One electron on the bare nuclei of C₃H₄FP (SMILES C#CC(F)P)

The 9 nuclei of C₃H₄FP are fixed by this idealized Z-matrix, in bohr and degrees:
C1
C2 C1 2.25
C3 C2 2.75 C1 180
F4 C3 2.55 C2 109
P5 C3 3.45 C2 112 F4 105
H6 C1 2 C2 180
H7 C3 2.05 C2 113 F4 −120
H8 P5 2.65 C3 97 C2 −50
H9 P5 2.65 C3 97 C2 50
One nonrelativistic electron in ℝ³ has H = −½Δ − Σ Zᵢ/rᵢ in atomic units. We enclose the deepest levels of this ion, C₃H₄FP⁴⁵⁺.

Bounds are rounded outwards (lower ones down, upper ones up). Percentages come from the printed numbers.

Near a nucleus Z, the other 8 attract by Φ + U₁ + U₂ + …, where the multipole Uₗ has the angular mean square (Mₗrˡ)²/(2l+1), so M₁ is the field. Its 1s level should be near e = −Z²/2 − Φ. Distances are shown rounded, but all sums use them unrounded.
F4: Φ = 6/6.31 + 6/4.32 + 6/2.55 + 15/4.50 + 1/8.19 + 1/3.73 + 1/4.87 + 1/6.52 ≈ 8.776, so e ≈ −49.276. The fields, 0.92 from C3, 0.74 from P5, 0.32 from C2, 0.15 from C1 and 4 more, combine to M₁ = 1.94; M₂ = 0.453 and M₃ = 0.135.
P5: Φ = 6/7.06 + 6/5.15 + 6/3.45 + 9/4.50 + 1/8.89 + 1/4.75 + 2×1/2.65 ≈ 6.831, so e ≈ −119.331. The fields, 0.50 from C3, 0.44 from F4, 0.23 from C2, 0.14 from H8 and 4 more, combine to M₁ = 1.22; M₂ = 0.202 and M₃ = 0.065.

Cutting space into disjoint balls and their exterior, with Neumann conditions, lowers every level. For a nucleus alone in a ball of radius d, the slopes of hydrogen's regular s and p solutions at Zd give floors, in units of Z²: P (d = 1) has its first two levels above −0.501×225 and −0.126×225; F (d = 1.1) has its first two levels above −0.501×81 and −0.142×81; C (d = 0.7) has no level under −0.522×36; H (d = 0.6) has no level under −2.557. In P5's ball the others attract by at most Σ Z/(distance − 1) ≈ 6/6.06 + 6/4.15 + 6/2.45 + 9/3.50 + 1/7.89 + 1/3.75 + 2×1/1.65, which rounds up to 9.1. The exterior's potential is harmonic, so it is lowest on some ball's surface. For each ball, here are that attraction, the floors under its first two levels, and the floor under the potential on its surface.
ball | others | first | second | surface
C1 | 10.6 | −29.4 | – | −19.2
C2 | 13.7 | −32.5 | – | −22.3
C3 | 16.1 | −34.9 | – | −24.7
F4 | 12.6 | −53.2 | −24.2 | −20.8
P5 | 9.1 | −121.9 | −37.5 | −24.1
H7 (the worst H) | 14.0 | −16.6 | – | −15.7
So at most 2 levels lie under ρ = −37.5, set by P5's second level, and the ground energy is at least −121.9, against −1058 for the united atom. The balls tried give no ρ a full hartree above the 1s levels of C, so those aren't enclosed.

With that count, Temple's lower bound lies about σ²/(−37.5 − e) under the energy of a trial function with variance σ². A plain 1s has σ² ≈ M₁²/Z² + 9M₂²/2Z⁴ + 45M₃²/Z⁶. The factor 1 + Σ Uₗ(1/(lZ²) + r/((l+1)Z)), over l ≤ L, cancels those multipoles and gains about 9M₁²/4Z⁴ + 15M₂²/2Z⁶ + 525M₃²/8Z⁸.
F4: σ² ≈ 1.94²/81 + 0.453²/1458 + 0.135²/11810 ≈ 0.047, and with every remainder bounded it is at most 0.047, costing 0.047/11.8 = 0.0040. Polarizing gains 0.0013 + 2.9×10⁻⁶ + 2.8×10⁻⁸, and leaves σ² ≤ 0.00021, 1.5×10⁻⁵, 1.3×10⁻⁵ for L = 1, 2, 3.
P5: σ² ≈ 1.22²/225 + 0.202²/11250 + 0.065²/253125 ≈ 0.0066, and with every remainder bounded it is at most 0.0067, costing 0.0067/81.8 = 8.2×10⁻⁵. Polarizing gains 6.6×10⁻⁵ + 2.7×10⁻⁸ + 1.1×10⁻¹⁰, and leaves σ² ≤ 4.1×10⁻⁶, 5.1×10⁻⁸, 3.2×10⁻⁸ for L = 1, 2, 3.

Lehmann's method treats the 2 functions together: if (H−λ)(H−ρ) is negative on the span of m of them, m levels lie between λ and ρ. Terms between sites are bounded by Cauchy–Schwarz. This and Ritz's upper bounds take 0.2 s of interval arithmetic. The table has each level's enclosure without polarization, its widths before rounding as L grows, and the best enclosure.
level | near | L=0 | widths at L=1, 2, 3 | best | width/Φ
1 | P5 | [−119.330801, −119.330718] | 5×10⁻⁸, 6×10⁻¹⁰, 3×10⁻¹⁰ | [−119.330785088, −119.330785087] | 1×10⁻⁸%
2 | F4 | [−49.2802, −49.2762] | 2×10⁻⁵, 1×10⁻⁶, 9×10⁻⁷ | [−49.2775179, −49.2775169] | 1×10⁻⁵%

To more digits F4's e is in [−49.2762237, −49.2762236], so level 2 lies between 0.00129 and 0.00130 below it. The balls' −121.9 was 2.2% too low.